Density-matrix bounds for NaNC as the C–N bond stretches, (6e, 6o)

The model geometry is linear, with these bond lengths in Å: Na–N 2.10; C–N 1.18. From there C–N is set to r = 1, 1.18, 1.4, 1.7, 2, 2.4 and 2.9 Å, the pieces moving rigidly. At each point H is the Coulomb Hamiltonian of 6 electrons in the 6 natural orbitals of a ¹A₁ CASSCF/cc-pVDZ solution, with 9 inner orbitals (7 a₁, 1 b₁, 1 b₂) kept full. This finite model is defined by its integrals in double precision, and its lower bounds say nothing about the continuum.

Orbitals at 1.18 Å (C2v labels; main atomic weights):
1 (a₁): σ(C–N); N 2p 48%, C 2p 38%
2 (b₁), 3 (b₂): π(C–N); N 2p 63%, C 2p 36%
4 (b₁), 5 (b₂): π*(C–N); C 2p 60%, N 2p 36%
6 (a₁): σ*(C–N); C 2p 34%, N 2p 23%, C 2s 21%

E(r) is H's lowest singlet eigenvalue, in millihartree (mEh) from −254.188 hartree. The correlation energy will mean its depth below the restricted Hartree–Fock solution of H that is reached from Φ, the closed-shell determinant of these orbitals with most weight in that state. How do the lower bounds hold up along this path, and do MP2 or coupled cluster fall below them?

Energy bounds are rounded outwards (lower ones down, upper ones up), and MP2, CCSD and CCSD(T) energies towards E. The bounds' gaps, and the percentages that follow, come from the printed numbers.

⟨H⟩ is linear in the one- and two-electron density matrices (the moments), so its minimum under conditions that every state obeys is a lower bound, here certified in interval arithmetic. The minimizing moments are called the optimum. With annihilators a, occupations n = a†a and their total N, ⟨B†B⟩ ≥ 0 for any linear combination B of monomials aa (D), a†a† (Q) or a†a (G). For aaa (T1) or a†aa (T2), the three-electron terms cancel in ⟨B†B + BB†⟩ ≥ 0. The moments are spin-invariant, and obey the sum rules ⟨X(N − 6)⟩ = ⟨XS_z⟩ = 0 for X = 1 or a†a.

Full CI gives the trial state Ψ (¹A₁), which is numerically exact, so the gaps below are the lower bounds' own slack.
r | natural occupations | weight of Φ | correlation energy | E ≤
1 Å | 1.99 1.97 1.97 0.03 0.03 0.01 | 0.97 | 83.6 | 6.176
1.18 Å | 1.98 1.95 1.95 0.05 0.05 0.02 | 0.95 | 107 | −106.636
1.4 Å | 1.97 1.92 1.92 0.08 0.08 0.03 | 0.91 | 141 | −55.778
1.7 Å | 1.93 1.85 1.85 0.15 0.15 0.07 | 0.83 | 195 | 73.01
2 Å | 1.88 1.71 1.71 0.29 0.29 0.12 | 0.69 | 234 | 173.01
2.4 Å | 1.89 1.31 1.31 0.69 0.69 0.11 | 0.37 | 217 | 244.31
2.9 Å | 1.90 1.07 1.07 0.93 0.93 0.10 | 0.21 | 463 | 268.238

Lower bounds, with each gap as a share of the correlation energy:
r | DQ | DQG | DQG+T1 | DQG+T1+T2
1 Å | −346 (421%) | 4.423 (2.1%) | 4.877 (1.6%) | 5.927 (0.30%)
1.18 Å | −603 (464%) | −109.68 (2.8%) | −108.98 (2.2%) | −107.160 (0.49%)
1.4 Å | −775 (510%) | −61.47 (4.0%) | −60.28 (3.2%) | −56.968 (0.84%)
1.7 Å | −992 (546%) | 60.71 (6.3%) | 63.18 (5.0%) | 69.82 (1.6%)
2 Å | −1194 (584%) | 152.4 (8.8%) | 156.76 (6.9%) | 165.84 (3.1%)
2.4 Å | −1292 (708%) | 224.38 (9.2%) | 229.96 (6.6%) | 239.52 (2.2%)
2.9 Å | −1031 (281%) | 262.78 (1.2%) | 267.271 (0.21%) | 268.100 (0.030%)
mean seconds | 0.06 | 0.1 | 0.2 | 0.6

Next is the DQG optimum, uncertified. An eigenvalue is the least value of a condition's mean square over B with coefficients of norm 1 (– if above −10⁻⁵).
r | DQG gap | largest difference from Ψ's occupations | T1 eigenvalue | T2 eigenvalue | gap closed by T1
1 Å | 1.753 | 0.0019 | −0.00059 | −0.00083 | 26%
1.18 Å | 3.044 | 0.0043 | −0.00083 | −0.0013 | 23%
1.4 Å | 5.692 | 0.010 | −0.0017 | −0.0040 | 21%
1.7 Å | 12.30 | 0.026 | −0.0065 | −0.014 | 20%
2 Å | 20.61 | 0.024 | −0.023 | −0.037 | 21%
2.4 Å | 19.93 | 0.049 | −0.023 | −0.040 | 28%
2.9 Å | 5.458 | 0.048 | −0.019 | −0.030 | 82%

At 1.18 Å, Ψ has the leading weights |222000⟩ 0.946, |211110⟩ 0.016, |202200⟩ 0.012 (digits are occupations of that point's natural orbitals, in order). The DQG optimum violates T1, for example on orbitals 1 [σ(C–N)], 4 [π*(C–N)] and 6 [σ*(C–N)]. Take B₁ = a₄↓a₄↑a₁↑ and B₂ = a₆↓a₆↑a₁↑ (braces are anticommutators).
rounded mean of | Ψ | DQG
{B₁†, B₁} = n₁↑n₄↑n₄↓ + (1−n₁↑)(1−n₄↑)(1−n₄↓) = 1 − n₁↑ − n₄↑ − n₄↓ + n₁↑n₄↑ + n₁↑n₄↓ + n₄↑n₄↓ | 0.01756 | 0.01902
{B₂†, B₂} = n₁↑n₆↑n₆↓ + (1−n₁↑)(1−n₆↑)(1−n₆↓) | 0.00038 | −0.00004
{B₁†, B₂} = [n₁↑ + (1−n₁↑)]a†₄↑a†₄↓a₆↓a₆↑ = a†₄↑a†₄↓a₆↓a₆↑ | 0.00171 | 0.00222
The last column's −0.00004 for B₂ is already impossible, and the cross term makes it worse. For B = B₁ − 6B₂, ⟨B†B + BB†⟩ = 0.01902 − 36×0.00004 − 12×0.00222 = −0.00906, against 0.01072 in Ψ. Alone, this 2×2 block gives E ≥ −109.65, closing 1.0% of the gap.

That optimum also violates T2, for example on orbitals 1 [σ(C–N)], 3 [π(C–N)], 4, 5 [π*(C–N)] and 6 [σ*(C–N)]. Take B₁ = a†₄↓a₆↑a₁↑ and B₂ = a†₄↓a₅↑a₃↑.
rounded mean of | Ψ | DQG
{B₁†, B₁} = n₁↑(1−n₄↓)n₆↑ + (1−n₁↑)n₄↓(1−n₆↑) = n₄↓ − n₁↑n₄↓ + n₁↑n₆↑ − n₄↓n₆↑ | 0.00053 | 0.00020
{B₂†, B₂} = n₃↑(1−n₄↓)n₅↑ + (1−n₃↑)n₄↓(1−n₅↑) | 0.00070 | 0.00002
{B₁†, B₂} = [(1−n₄↓) + n₄↓]a†₁↑a†₆↑a₅↑a₃↑ = a†₁↑a†₆↑a₅↑a₃↑ | 0.00030 | 0.00032
In the last column the cross term's size exceeds the Cauchy–Schwarz limit √(0.00020×0.00002) = 0.00006. For B = B₁ − B₂, ⟨B†B + BB†⟩ = 0.00020 + 0.00002 − 2×0.00032 = −0.00042, against 0.00063 in Ψ. Alone, this 2×2 block gains next to nothing.

At 2 Å, where the DQG gap is largest in mEh, Ψ has the leading weights |222000⟩ 0.692, |202200⟩ 0.069, |220020⟩ 0.069. The DQG optimum violates T2, for example on orbitals 1 [σ(C–N)], 2, 3 [π(C–N)] and 6 [σ*(C–N)]. Take B₁ = a†₂↓a₂↑a₁↑, B₂ = a†₃↓a₃↑a₁↑ and B₃ = a†₆↓a₆↑a₁↑.
rounded mean of | Ψ | DQG
{B₁†, B₁} = n₁↑n₂↑(1−n₂↓) + (1−n₁↑)(1−n₂↑)n₂↓ = n₂↓ + n₁↑n₂↑ − n₁↑n₂↓ − n₂↑n₂↓ | 0.035 | 0.035
{B₂†, B₂} = n₁↑n₃↑(1−n₃↓) + (1−n₁↑)(1−n₃↑)n₃↓ | 0.035 | 0.035
{B₃†, B₃} = n₁↑n₆↑(1−n₆↓) + (1−n₁↑)(1−n₆↑)n₆↓ | 0.016 | 0.006
{B₁†, B₂} = [n₁↑ + (1−n₁↑)]a†₂↑a†₃↓a₃↑a₂↓ = a†₂↑a†₃↓a₃↑a₂↓ | −0.030 | −0.036
{B₁†, B₃} = [n₁↑ + (1−n₁↑)]a†₂↑a†₆↓a₆↑a₂↓ = a†₂↑a†₆↓a₆↑a₂↓ | 0.004 | 0.010
{B₂†, B₃} = [n₁↑ + (1−n₁↑)]a†₃↑a†₆↓a₆↑a₃↓ = a†₃↑a†₆↓a₆↑a₃↓ | 0.004 | 0.010
For B = B₁ + B₂ − B₃, the last column gives ⟨B†B + BB†⟩ = 0.035 + 0.035 + 0.006 − 2×0.036 − 2×0.010 − 2×0.010 = −0.036, against 0.010 in Ψ. Alone, this 3×3 block gives E ≥ 153.97, closing 7.6% of the gap.

That optimum also violates T1, for example on orbitals 2, 3 [π(C–N)] and 4, 5 [π*(C–N)]. Take B₁ = a₅↑a₄↑a₃↓ and B₂ = a₄↓a₄↑a₂↑.
rounded mean of | Ψ | DQG
{B₁†, B₁} = n₃↓n₄↑n₅↑ + (1−n₃↓)(1−n₄↑)(1−n₅↑) = 1 − n₃↓ − n₄↑ − n₅↑ + n₃↓n₄↑ + n₃↓n₅↑ + n₄↑n₅↑ | 0.014 | 0.011
{B₂†, B₂} = n₂↑n₄↑n₄↓ + (1−n₂↑)(1−n₄↑)(1−n₄↓) | 0.002 | 0.000
{B₁†, B₂} = [n₄↑ + (1−n₄↑)]a†₃↓a†₅↑a₄↓a₂↑ = a†₃↓a†₅↑a₄↓a₂↑ | 0.000 | 0.010
In the last column B₂ has a mean square of about zero, which by Cauchy–Schwarz leaves no room for such a cross term. For B = B₁ − B₂, ⟨B†B + BB†⟩ = 0.011 + 0.000 − 2×0.010 = −0.009, against 0.016 in Ψ. Alone, this 2×2 block gives E ≥ 152.6, closing 1.0% of the gap.

At 2.9 Å, Ψ has the leading weights |211110⟩ 0.230, |222000⟩ 0.213, |202200⟩ 0.175. The DQG optimum violates T2, for example on orbitals 1 [σ(Na–N, C–N)], 2 [π(C–N)], 4 [π*(C–N)] and 6 [σ*(Na–N)]. Take B₁ = a†₆↓a₄↑a₁↓ and B₂ = a†₆↓a₆↑a₂↓.
rounded mean of | Ψ | DQG
{B₁†, B₁} = n₁↓n₄↑(1−n₆↓) + (1−n₁↓)(1−n₄↑)n₆↓ = n₆↓ + n₁↓n₄↑ − n₁↓n₆↓ − n₄↑n₆↓ | 0.458 | 0.433
{B₂†, B₂} = n₂↓n₆↑(1−n₆↓) + (1−n₂↓)(1−n₆↑)n₆↓ | 0.017 | 0.001
{B₁†, B₂} = [(1−n₆↓) + n₆↓]a†₁↓a†₄↑a₆↑a₂↓ = a†₁↓a†₄↑a₆↑a₂↓ | −0.062 | −0.069
In the last column the cross term's size exceeds the Cauchy–Schwarz limit √(0.433×0.001) = 0.021. For B = B₁ + 4B₂, ⟨B†B + BB†⟩ = 0.433 + 16×0.001 − 8×0.069 = −0.103, against 0.234 in Ψ. Alone, this 2×2 block, the better of two tried, gives E ≥ 262.88, closing 1.8% of the gap.

MP2, CCSD (iterated from the CISD amplitudes) and CCSD(T) are floating-point values for the same H, on the restricted Hartree–Fock solution that Φ relaxes to. A value below a lower bound is marked with the first rung that shows it. A – means that the method was not run, the reference being too poor, or did not converge. Unmarked values lie above E.
r | HOMO–LUMO gap (hartree) | MP2 | CCSD | CCSD(T)
1 Å | 1.10 | 12.0 | 6.59 | 6.57
1.18 Å | 0.87 | −103.2 | −105.52 | −105.70
1.4 Å | 0.67 | −60.3 < DQG+T1 | −52.5 | −53.5
1.7 Å | 0.48 | 46.3 < DQG | 83.8 | 78.5
2 Å | 0.40 | 306.1 | 179.0 | 121.2 < DQG
2.4 Å | 0.41 | 437.8 | – | –
2.9 Å | 0.19 | 30.4 < DQG | 228.2 < DQG | 222.2 < DQG
MP2 is below this H's exact energy at 1.4 Å, 1.7 Å and 2.9 Å, at 2.9 Å by at least 268.100 − 30.4 = 237.7 mEh (51% of the correlation energy). CCSD(T) is below this H's exact energy at 2 Å and 2.9 Å, at 2.9 Å by at least 268.100 − 222.2 = 45.9 mEh (9.9% of the correlation energy). CCSD is below this H's exact energy at 2.9 Å, by at least 268.100 − 228.2 = 39.9 mEh (8.6% of the correlation energy).

One point's lower bound and another's upper bound enclose E(2.9 Å) − E(1.18 Å), which the trial energies put at 374.874.
conditions | at least | at most | width over that
DQG | 262.78 − (−106.636) = 369.416 | 268.238 − (−109.68) = 377.918 | 2.3%
DQG+T1 | 267.271 − (−106.636) = 373.907 | 268.238 − (−108.98) = 377.218 | 0.88%
DQG+T1+T2 | 268.100 − (−106.636) = 374.736 | 268.238 − (−107.160) = 375.398 | 0.18%
DQG proves that 1.18 Å is the lowest of these points in this orbital space, whereas DQ cannot rule out 1 Å, 1.4 Å, 1.7 Å, 2 Å, 2.4 Å or 2.9 Å.